Density-matrix bounds for cyclic Ge₃⁺ as the Ge1–Ge3 bond stretches, (7e, 7o)

The model geometry is C2v, with these bond lengths in Å: Ge1–Ge2, Ge2–Ge3 2.40; Ge1–Ge3 2.65. From there Ge1–Ge3 is set to r = 2.4, 2.65, 2.9, 3.2, 3.4, 3.8 and 4.1 Å, with the other exactly given coordinates fixed. At each point H is the Coulomb Hamiltonian of 7 electrons in the 7 natural orbitals of a ²B₂ CASSCF/def2-SVP solution, with 44 inner orbitals (19 a₁, 5 a₂, 7 b₁, 13 b₂) kept full. The orbitals are instead those of ²B₁ at 3.4, 3.8 and 4.1 Å. This finite model is defined by its integrals in double precision, and its lower bounds say nothing about the continuum.

Orbitals at 2.65 Å (C2v labels; main atomic weights):
1 (b₂): mixed; Ge1/Ge3 4s 81%, Ge2 4p 12%
2 (b₁): π(Ge–Ge); Ge1/Ge3 4p 67%, Ge2 4p 31%
3 (a₁): mixed; Ge1/Ge3 4s 54%, Ge1/Ge3 4p 39%
4 (b₂): σ(Ge1–Ge2, Ge2–Ge3); Ge1/Ge3 4p 55%, Ge2 4p 38%
5 (a₁): mixed; Ge1/Ge3 4p 84%
6 (a₂): π*(Ge1–Ge3); Ge1/Ge3 4p 97%
7 (b₂): σ*(Ge1–Ge3); Ge1/Ge3 4p 74%, Ge2 4p 14%, non-valence 11%

E(r) is H's lowest doublet eigenvalue, in millihartree (mEh) from −6224.988 hartree. The correlation energy will mean its depth below Φ, the high-spin determinant of these orbitals with most weight in that state. How do the lower bounds hold up along this path, and what do they prove about its shape?

Energy bounds are rounded outwards (lower ones down, upper ones up). The gaps and percentages that follow come from the printed numbers.

⟨H⟩ is linear in the one- and two-electron density matrices (the moments), so its minimum under conditions that every state obeys is a lower bound, here certified in interval arithmetic. The minimizing moments are called the optimum. With annihilators a, occupations n = a†a and their total N, ⟨B†B⟩ ≥ 0 for any linear combination B of monomials aa (D), a†a† (Q) or a†a (G). For aaa (T1) or a†aa (T2), the three-electron terms cancel in ⟨B†B + BB†⟩ ≥ 0. With S_z = S = 1/2, the sum rules are ⟨X(N↑ − 4)⟩ = ⟨X(N↓ − 3)⟩ = ⟨XS₊⟩ = 0 for X = 1 or a†a.

Full CI gives the trial state Ψ, which is numerically exact, so the gaps below are the lower bounds' own slack.
r | state | natural occupations | weight of Φ | correlation energy | E ≤
2.4 Å | ²B₂ | 1.95 1.94 1.92 1.01 0.09 0.07 0.03 | 0.89 | 56.2 | −48.447
2.65 Å | ²B₂ | 1.96 1.93 1.91 1.01 0.09 0.08 0.04 | 0.88 | 58.3 | −58.837
2.9 Å | ²B₂ | 1.96 1.91 1.91 1.00 0.10 0.08 0.04 | 0.87 | 61.5 | −60.891
3.2 Å | ²B₂ | 1.97 1.90 1.89 1.00 0.12 0.08 0.04 | 0.86 | 66.2 | −57.416
3.4 Å | ²B₁ | 1.99 1.94 1.94 0.97 0.06 0.06 0.04 | 0.92 | 49.0 | −66.071
3.8 Å | ²B₁ | 1.99 1.94 1.92 0.97 0.08 0.06 0.04 | 0.92 | 53.2 | −67.930
4.1 Å | ²B₁ | 1.99 1.94 1.91 0.97 0.09 0.06 0.04 | 0.91 | 55.5 | −66.912

Lower bounds, with each gap as a share of the correlation energy:
r | DQ | DQG | DQG+T1 | DQG+T1+T2
2.4 Å | −443 (702%) | −64.30 (28%) | −53.96 (9.8%) | −49.086 (1.1%)
2.65 Å | −477 (717%) | −72.62 (24%) | −63.66 (8.3%) | −59.511 (1.2%)
2.9 Å | −505 (722%) | −74.83 (23%) | −66.06 (8.4%) | −61.682 (1.3%)
3.2 Å | −531 (715%) | −73.87 (25%) | −64.29 (10%) | −58.566 (1.7%)
3.4 Å | −360 (600%) | −72.54 (13%) | −69.34 (6.7%) | −66.414 (0.70%)
3.8 Å | −372 (572%) | −74.16 (12%) | −71.23 (6.2%) | −68.352 (0.79%)
4.1 Å | −369 (544%) | −72.90 (11%) | −70.17 (5.9%) | −67.375 (0.83%)
mean seconds | 0.2 | 0.3 | 0.7 | 4.4

Next is the DQG optimum, uncertified. An eigenvalue is the least value of a condition's mean square over B with coefficients of norm 1 (– if above −10⁻⁵). At 2.9 Å and 3.2 Å another doublet is so close that the optimum may resemble a mixture of states.
r | DQG gap | largest difference from Ψ's occupations | T1 eigenvalue | T2 eigenvalue | gap closed by T1
2.4 Å | 15.853 | 0.083 | −0.025 | −0.032 | 65%
2.65 Å | 13.783 | 0.064 | −0.024 | −0.031 | 65%
2.9 Å | 13.939 | 0.11 | −0.027 | −0.030 | 63%
3.2 Å | 16.454 | 0.32 | −0.031 | −0.037 | 58%
3.4 Å | 6.469 | 0.041 | −0.015 | −0.020 | 49%
3.8 Å | 6.23 | 0.044 | −0.016 | −0.023 | 47%
4.1 Å | 5.988 | 0.054 | −0.017 | −0.024 | 46%

At 2.4 Å, Ψ has the leading weights |2221000⟩ 0.893, |2021020⟩ 0.020, |2211100⟩ 0.014 (digits are occupations of that point's natural orbitals, in order). The DQG optimum violates T2, for example on orbitals 2 [π(Ge–Ge)], 3 [mixed], 4 [σ(Ge1–Ge2, Ge2–Ge3)] and 6 [π*(Ge1–Ge3)]. Take B₁ = a†₄↓a₆↑a₃↑ and B₂ = a†₆↓a₆↑a₂↑ (braces are anticommutators).
rounded mean of | Ψ | DQG
{B₁†, B₁} = n₃↑(1−n₄↓)n₆↑ + (1−n₃↑)n₄↓(1−n₆↑) = n₄↓ − n₃↑n₄↓ + n₃↑n₆↑ − n₄↓n₆↑ | 0.029 | 0.024
{B₂†, B₂} = n₂↑n₆↑(1−n₆↓) + (1−n₂↑)(1−n₆↑)n₆↓ | 0.002 | −0.002
{B₁†, B₂} = −[n₆↑ + (1−n₆↑)]a†₃↑a†₆↓a₄↓a₂↑ = −a†₃↑a†₆↓a₄↓a₂↑ | −0.003 | −0.020
The last column's −0.002 for B₂ is already impossible, and the cross term makes it worse. For B = B₁ + B₂, ⟨B†B + BB†⟩ = 0.024 − 0.002 − 2×0.020 = −0.018, against 0.025 in Ψ. Alone, this 2×2 block, the better of two tried, gives E ≥ −64.03, closing 1.7% of the gap.

At 2.65 Å, Ψ has the leading weights |2221000⟩ 0.880, |2211100⟩ 0.025, |2021020⟩ 0.023. The DQG optimum violates T1, for example on orbitals 2 [π(Ge–Ge)] and 6 [π*(Ge1–Ge3)]. For B = a₆↑a₂↓a₂↑, {B†, B} = n₂↑n₂↓n₆↑ + (1−n₂↑)(1−n₂↓)(1−n₆↑) = 1 − n₂↑ − n₂↓ − n₆↑ + n₂↑n₂↓ + n₂↑n₆↑ + n₂↓n₆↑ has the mean 0.004 in Ψ, but −0.011 in that optimum. Alone, this inequality gives E ≥ −72.39, closing 1.7% of the gap.

That optimum also violates T2, for example on orbitals 2 [π(Ge–Ge)], 3 [mixed], 4 [σ(Ge1–Ge2, Ge2–Ge3)] and 6 [π*(Ge1–Ge3)]. Take B₁ = a†₄↓a₆↑a₃↑ and B₂ = a†₆↓a₆↑a₂↑.
rounded mean of | Ψ | DQG
{B₁†, B₁} = n₃↑(1−n₄↓)n₆↑ + (1−n₃↑)n₄↓(1−n₆↑) = n₄↓ − n₃↑n₄↓ + n₃↑n₆↑ − n₄↓n₆↑ | 0.032 | 0.020
{B₂†, B₂} = n₂↑n₆↑(1−n₆↓) + (1−n₂↑)(1−n₆↑)n₆↓ | 0.002 | 0.000
{B₁†, B₂} = −[n₆↑ + (1−n₆↑)]a†₃↑a†₆↓a₄↓a₂↑ = −a†₃↑a†₆↓a₄↓a₂↑ | 0.004 | 0.019
In the last column B₂ has a mean square of about zero, which by Cauchy–Schwarz leaves no room for such a cross term. For B = B₁ − B₂, ⟨B†B + BB†⟩ = 0.020 + 0.000 − 2×0.019 = −0.018, against 0.026 in Ψ. Alone, this 2×2 block gives E ≥ −72.46, closing 1.2% of the gap.

At 3.2 Å, where the DQG gap is largest in mEh, Ψ has the leading weights |2221000⟩ 0.865, |2201200⟩ 0.034, |2121010⟩ 0.026. The DQG optimum violates T1, for example on orbitals 3 [π(Ge–Ge)] and 5 [π*(Ge1–Ge3)]. For B = a₅↑a₃↓a₃↑, {B†, B} = n₃↑n₃↓n₅↑ + (1−n₃↑)(1−n₃↓)(1−n₅↑) = 1 − n₃↑ − n₃↓ − n₅↑ + n₃↑n₃↓ + n₃↑n₅↑ + n₃↓n₅↑ has the mean 0.004 in Ψ, but −0.022 in that optimum. Alone, this inequality gives E ≥ −73.65, closing 1.3% of the gap.

That optimum also violates T2, for example on orbitals 3 [π(Ge–Ge)], 4 [σ(Ge1–Ge2, Ge2–Ge3)] and 6 [mixed]. For B = a†₃↓a₆↑a₄↑, {B†, B} = (1−n₃↓)n₄↑n₆↑ + n₃↓(1−n₄↑)(1−n₆↑) = n₃↓ − n₃↓n₄↑ − n₃↓n₆↑ + n₄↑n₆↑ has the mean 0.007 in Ψ, but −0.014 in that optimum. Alone, this inequality gives E ≥ −73.82, closing 0.3% of the gap.

One point's lower bound and another's upper bound enclose E(4.1 Å) − E(3.8 Å), which the trial energies put at 1.018.
conditions | at least | at most | width over that
DQG | −72.90 − (−67.930) = −4.97 | −66.912 − (−74.16) = 7.248 | 1200%
DQG+T1 | −70.17 − (−67.930) = −2.24 | −66.912 − (−71.23) = 4.318 | 644%
DQG+T1+T2 | −67.375 − (−67.930) = 0.555 | −66.912 − (−68.352) = 1.44 | 87%
DQG+T1+T2 proves that 3.8 Å is the lowest of these points in this orbital space, whereas DQG+T1 cannot rule out 3.4 Å or 4.1 Å. That order need not hold for the real molecule.